Ground-state positivity for a compass model on a graph of five sites and five bonds

Each site has a spin ½ with Pauli matrices X, Y, Z, and a string is a product of these. Without a trial state, bound ⟨O⟩ from below in every ground state, for
  (a) H = 2Z₁Z₂ + 2Y₂Y₃ + X₂X₄ + X₂X₅ + Z₄Z₅
    O = −X₂X₄
  (b) H = 3Y₁Y₂ + 3X₂X₃ + X₂X₄ + Z₂Z₅ + 2Y₄Y₅
    O = −Y₄Y₅
  (c) H = −3Z₁Z₂ − 3X₂X₃ − Y₂Y₄ − 3Z₂Z₅ − 3X₄X₅
    O = X₄X₅
  (d) H = Z₁Z₂ + X₂X₃ + X₂X₄ + Y₂Y₅ + Z₄Z₅
    O = −X₂X₃

Lower bounds are rounded down. Percentages come from the rounded numbers as printed.

(a) No operator A can lower a ground state's energy E₀, so ⟨A†[H, A]⟩ = ⟨A†(H − E₀)A⟩ ≥ 0. Write Re for the Hermitian part. Squares have nonnegative means in any state. Take
  A₁ = 4Z₄ + iX₂Y₄
    [H, A₁] = −4Z₁Y₂Y₄ + 4Z₂Y₃Y₄ − 8iX₂Y₄ − 2Z₄ + 2X₂X₄Z₅
    Re(A₁†[H, A₁]) = −16 − 4Z₁Z₂ − 4Y₂Y₃ − 34X₂X₄ − 2Z₄Z₅
  A₂ = 3Y₂ − iZ₂X₄ + 2iZ₁X₂ + 2Y₃
    A₂†A₂ = 18 + 6X₂X₄ + 12Z₁Z₂ + 12Y₂Y₃
Let W = 3Re(A₁†[H, A₁]) + A₂†A₂, and compare it with O term by term:
operator | coefficient in W | in 96·O
X₂X₄ | 3·(−34) + 6 = −96 | −96
Z₁Z₂ | 3·(−4) + 12 = 0 | 0
Y₂Y₃ | 3·(−4) + 12 = 0 | 0
Z₄Z₅ | 3·(−2) = −6 | 0
1 | 3·(−16) + 18 = −30 | 0
So 96·O = W + 30 + 6Z₄Z₅. As ⟨W⟩ ≥ 0 and no string's mean exceeds 1 in size, ⟨O⟩ ≥ (30 − 6)/96 = 1/4 = 0.25.

Numerically (uncertified) the least mean is 0.463, of which the bound proves 54%.

(b) Take
  A₁ = 6Z₅ − 5iY₄X₅
    [H, A₁] = 10X₂Z₄X₅ + 10Z₂Y₄Y₅ + 24iY₄X₅ − 20Z₅
    Re(A₁†[H, A₁]) = −240 − 50X₂X₄ − 50Z₂Z₅ − 244Y₄Y₅
  A₂ = 5 + 4Y₄Y₅ + 2X₂X₄ + 2Z₂Z₅
    A₂² = 49 + 40Y₄Y₅ + 20X₂X₄ + 20Z₂Z₅
Let W = 2Re(A₁†[H, A₁]) + 5A₂²:
operator | in W | in 288·O
Y₄Y₅ | 2·(−244) + 5·40 = −288 | −288
X₂X₄ | 2·(−50) + 5·20 = 0 | 0
Z₂Z₅ | 2·(−50) + 5·20 = 0 | 0
1 | 2·(−240) + 5·49 = −235 | 0
So 288·O = W + 235. As ⟨W⟩ ≥ 0, ⟨O⟩ ≥ 235/288 ≥ 0.8159.

Numerically the least mean is 0.926, of which the bound proves 88%.

(c) Take
  A₁ = 4Y₄ + 3iZ₄X₅
    [H, A₁] = 6Y₂X₄X₅ + 18Z₂Z₄Y₅ − 24iZ₄X₅ − 18Y₄
    Re(A₁†[H, A₁]) = −144 + 18Y₂Y₄ + 54Z₂Z₅ + 150X₄X₅
  A₂ = 9 − 6X₄X₅ − 2Y₂Y₄ − 6Z₂Z₅
    A₂² = 157 − 108X₄X₅ − 36Y₂Y₄ − 108Z₂Z₅
Let W = 2Re(A₁†[H, A₁]) + A₂²:
operator | in W | in 192·O
X₄X₅ | 2·150 − 108 = 192 | 192
Y₂Y₄ | 2·18 − 36 = 0 | 0
Z₂Z₅ | 2·54 − 108 = 0 | 0
1 | 2·(−144) + 157 = −131 | 0
So 192·O = W + 131. Thus ⟨O⟩ ≥ 131/192 ≥ 0.6822.

Numerically the least mean is 0.783, of which the bound proves 87%.

(d) Take
  A₁ = 7Y₃ − 4iX₂Z₃
    [H, A₁] = 8Z₁Y₂Z₃ + 14iX₂Z₃ − 8Y₃ − 8Z₂Z₃Y₅
    Re(A₁†[H, A₁]) = −112 − 32Z₁Z₂ − 130X₂X₃ − 32Y₂Y₅
  A₂ = 5 + 8X₂X₃ − 4iZ₁Y₂X₃ + 4iZ₂X₃Y₅
    A₂†A₂ = 121 + 80X₂X₃ + 64Z₁Z₂ + 64Y₂Y₅
Let W = 2Re(A₁†[H, A₁]) + A₂†A₂:
operator | in W | in 180·O
X₂X₃ | 2·(−130) + 80 = −180 | −180
Z₁Z₂ | 2·(−32) + 64 = 0 | 0
Y₂Y₅ | 2·(−32) + 64 = 0 | 0
1 | 2·(−112) + 121 = −103 | 0
So 180·O = W + 103. Thus ⟨O⟩ ≥ 103/180 ≥ 0.5722.

Numerically the least mean is 0.741, of which the bound proves 77%.